Weighted clusters for the spin-1/2 XXZ model on the J₁–J₂ kagome lattice, J = (−1, −0.8), Δ = −4

Spins 1/2 sit on the infinite J₁–J₂ kagome lattice. Its 2D cell has three sites (A1 to A3), and A2(1,−1) is A2 shifted by (1,−1) cells. Each cell's twelve bonds form two symmetry classes:
class 1, J₁ = −1: A1–A2, A1–A2(1,−1), A1–A3, A1–A3(0,−1), A2–A3, A2–A3(−1,0) (first neighbours, making a connected net)
class 2, J₂ = −0.8: A1–A2(1,0), A1–A2(0,−1), A1–A3(−1,0), A1–A3(1,−1), A2–A3(0,−1), A2–A3(−1,1) (second neighbours, making separate nets)
H = Σ J (SˣᵢSˣⱼ + SʸᵢSʸⱼ + Δ SᶻᵢSᶻⱼ) counts each bond once, with Δ = −4 and ħ = 1. Bound the ground-state energy per site, e.

Bounds are rounded outwards (lower ones down, upper ones up). Unless stated otherwise, gaps and percentages come from the printed numbers.

Let t₁, t₂ be the means of ⟨SˣSˣ + SʸSʸ⟩ over each class and z₁, z₂ those of ⟨SᶻSᶻ⟩ over each class. Then e = −2t₁ − 1.6 t₂ + 8z₁ + 6.4 z₂. One bond splits by its total Sᶻ, with levels −1.5, −0.5, 1 in class 1; −1.2, −0.4, 0.8 in class 2. Term by term, e ≥ −2 × 1.5 − 2 × 1.2 = −5.4000.

Any state bounds e from above. These repeat a unit along the given cell vectors, perhaps with commuting or disjoint gates on top, so that interval arithmetic can evaluate them on the infinite lattice.
optimized unit | repeated by | e ≤
three unentangled spins | (1,0) (0,1) | −1.3 + 10⁻⁶
three spins with 12 commuting gates exp(−iθSᶻSᶻ), one a bond, in local axes | (1,0) (0,1) | −1.4543
one 15-site cluster | (2,−3) (1,1) | −1.4164
one 15-site cluster joined by three 4-site gates | (2,−3) (1,1) | −1.4632

For Anderson's cluster bound, spread one cell's total couplings, −6 for t₁, −4.8 for t₂, 24 for z₁ and 19.2 for z₂, over the matching terms in a cluster, to make an operator W. Averaged over its symmetry copies, ⟨W⟩ = 3e in the ground state, so e ≥ λ/3 for its lowest eigenvalue λ. The weights can be tuned, and other terms added with weights that cancel over equivalent places, since neither changes that average. These are six of 50 clusters tried with tuned weights, each the best trade-off of bound and simplicity in its size range, except V, picked as a weaker contrast:
I, a triangle with two of its 13 neighbours: A1, A3, A2(1,0), A1(1,0), A2(1,−1)
II, a triangle with four of its 13 neighbours: A1, A3, A2(1,0), A2, A1(0,1), A1(1,0), A2(1,−1)
III, A1 with its eight neighbours: A1, A2, A3, A3(0,−1), A2(1,−1), A2(1,0), A2(0,−1), A3(−1,0), A3(1,−1)
IV, A1 with its eight neighbours and two further sites: A1, A2, A3, A3(0,−1), A2(1,−1), A1(1,0), A1(−1,0), A2(1,0), A2(0,−1), A3(−1,0), A3(1,−1)
V, a class-2 triangle with nine of its 15 neighbours: A1, A2(1,0), A3(1,−1), A3, A1(1,0), A2(1,−1), A2, A1(0,1), A3(1,0), A3(0,−1), A1(1,−1), A2(2,−1)
VI, a triangle with eleven of its 13 neighbours: A1, A3, A2(1,0), A3(1,−1), A1(1,0), A2(1,−1), A2, A1(0,1), A3(1,0), A3(0,−1), A2(0,1), A1(−1,1), A3(−1,0), A3(0,1)

The table has certified lower bounds on e, with the number of free weights in brackets. The gap is from a row's best bound to the best trial state's energy, relative to that energy's magnitude, 1.4632.
cluster | sites | bonds by class | equal weights | tuned weights | added pair terms | added four-site terms | gap | seconds
I | 5 | 4+4 | −2.2452 | −2.0703 (6) | none free | −2.0703 (12) | 41% | 0.1
II | 7 | 8+5 | −2.2466 | −1.8179 (12) | −1.8173 (14) | −1.7827 (51) | 22% | 0.4
III | 9 | 10+8 | −2.2152 | −1.6779 (8) | −1.6777 (10) | −1.6584 (36) | 13% | 1
IV | 11 | 14+12 | −1.8572 | −1.6709 (12) | −1.6623 (18) | not run | 14% | 2
V | 12 | 18+12 | −1.8687 | −1.7536 (4) | none free | −1.7435 (15) | 19% | 3
VI | 14 | 20+14 | −1.8751 | −1.6507 (34) | −1.6318 (78) | not run | 12% | 46
On VI, tuned weights close 54% of the gap from −1.8751 and added pair terms 4.6%. The 9 sites of III beat the 12 of V by 0.0851.

Number the sites of IV from 1 to 11. Each row's terms share its weight evenly.
for | terms | equal weight | mean in a ground state of that W | tuned weight
t₁ | 1–2, 1–3, 1–4, 1–5 | −12/7 | 0.176 | −4.41
t₁ | 2–3, 4–5 | −6/7 | 0.185 | −0.61
t₁ | 2–10, 3–8, 4–9, 5–11 | −12/7 | 0.222 | −0.47
t₁ | 6–8, 6–11, 7–9, 7–10 | −12/7 | 0.279 | −0.51
t₂ | 1–8, 1–9, 1–10, 1–11 | −1.6 | 0.207 | −5.38
t₂ | 2–4, 3–5 | −0.8 | 0.202 | −0.44
t₂ | 2–7, 3–6, 4–7, 5–6 | −1.6 | 0.200 | 0.08
t₂ | 8–11, 9–10 | −0.8 | 0.228 | 0.94
z₁ | 1–2, 1–3, 1–4, 1–5 | 48/7 | −0.028 | 17.51
z₁ | 2–3, 4–5 | 24/7 | −0.142 | 2.61
z₁ | 2–10, 3–8, 4–9, 5–11 | 48/7 | −0.108 | 3.64
z₁ | 6–8, 6–11, 7–9, 7–10 | 48/7 | −0.075 | 0.24
z₂ | 1–8, 1–9, 1–10, 1–11 | 6.4 | −0.064 | 11.37
z₂ | 2–4, 3–5 | 3.2 | −0.138 | 2.75
z₂ | 2–7, 3–6, 4–7, 5–6 | 6.4 | −0.036 | 1.91
z₂ | 8–11, 9–10 | 3.2 | −0.076 | 3.17
Equal weights let z₁ be −0.142 on 2–3 but −0.028 on the equivalent 1–2. Tuning gives these two terms the weights 1.3 and 4.4, and both means become −0.069 in a mixture of the tuned W's lowest states. For total Sᶻ = 1/2, 3/2, 5/2, 7/2, 9/2, W's lowest levels are −5.0130, −5.0113, −4.9967, −4.4545, −3.9080, and no other sector goes below the least of them. With these rounded weights, interval Cholesky factorization proves W ≥ −5.0130, so e ≥ −1.6710. The table's −1.6709 comes from a separate certificate, with the weights tuned to seven decimals.

That optimum still tells apart operators that the lattice makes equivalent. Added terms equalize the sets (a), (b) and (c) in turn, each the best of up to four tried, using three of the six further free weights.
set | added terms | mean just before its turn | weight
(a) | Sᶻ₂Sᶻ₆, Sᶻ₄Sᶻ₆, Sᶻ₃Sᶻ₇, Sᶻ₅Sᶻ₇ | −0.055 | −1.43
(a) | Sᶻ₂Sᶻ₁₁, Sᶻ₅Sᶻ₁₀, Sᶻ₄Sᶻ₈, Sᶻ₃Sᶻ₉ | −0.038 | 1.43
(b) | Sᶻ₁Sᶻ₆, Sᶻ₁Sᶻ₇ | 0.081 | −1.27
(b) | Sᶻ₃Sᶻ₁₁, Sᶻ₅Sᶻ₈, Sᶻ₂Sᶻ₉, Sᶻ₄Sᶻ₁₀ | 0.099 | 1.27
(c) | SˣSˣ + SʸSʸ on 1–6, 1–7 | 0.131 | −0.92
(c) | SˣSˣ + SʸSʸ on 2–9, 3–11, 4–10, 5–8 | 0.150 | 0.92
The 16 earlier weights are now −4.6, −1.33, 0.1, −0.17, −5.62, 0.11, 0.36, 0.35, 18.3, 0.15, 5.03, 0.52, 11.7, 3.68, 1.69, 2.13. With this rounding, W ≥ −4.9897, so e ≥ −1.6633, a gain of 0.0077. With unrounded weights, the three steps bring 29%, 29% and 42% of the gain. The table's −1.6623 comes from a separate certificate, with all 18 free weights tuned to seven decimals.

The best lower bound is the table's entry for VI with added pair terms, whose certificate isn't printed. So −1.6318 ≤ e ≤ −1.4632, which is 0.1632 to 0.3318 below the unentangled state's −1.3. Diagonalizing 12 sites with periods (2,0) (0,2) gives an uncertified −1.6231.
uncertified mean | optimum of cluster VI | best trial state | difference × coefficient in e
t₁ | 0.1926 | 0.1543 | 0.0766
t₂ | 0.1839 | 0.1269 | 0.0912
z₁ | −0.0653 | −0.0696 | −0.0344
z₂ | −0.0672 | −0.0616 | 0.0358
The last column adds up to 0.1692, which differs from cluster VI's gap of 0.1686 owing to rounding.

Retuning cluster IV, without added terms, at other values of Δ gives these bounds, beside its uncertified means:
Δ | e ≥ | t₁ | t₂ | z₁ | z₂
−7 | −2.4710 | 0.14 | 0.14 | −0.08 | −0.08
−6 | −2.1936 | 0.16 | 0.15 | −0.08 | −0.08
−5 | −1.9252 | 0.17 | 0.16 | −0.07 | −0.07
−3 | −1.4406 | 0.23 | 0.21 | −0.06 | −0.06
−2 | −1.2497 | 0.26 | 0.25 | −0.05 | −0.04
0 | −0.9948 | 0.28 | 0.27 | −0.03 | −0.03
Used as a trial state at another Δ, the original ground state has energy e + (−2z₁ − 1.6 z₂)(Δ + 4), which can't be below that row's bound. Since e ≤ −1.4632, Δ = 0 gives 2z₁ + 1.6 z₂ ≤ (−0.9948 + 1.4632)/(−4) ≤ −0.117 and Δ = −7 gives 2z₁ + 1.6 z₂ ≥ (−2.4710 + 1.4632)/3 ≥ −0.336.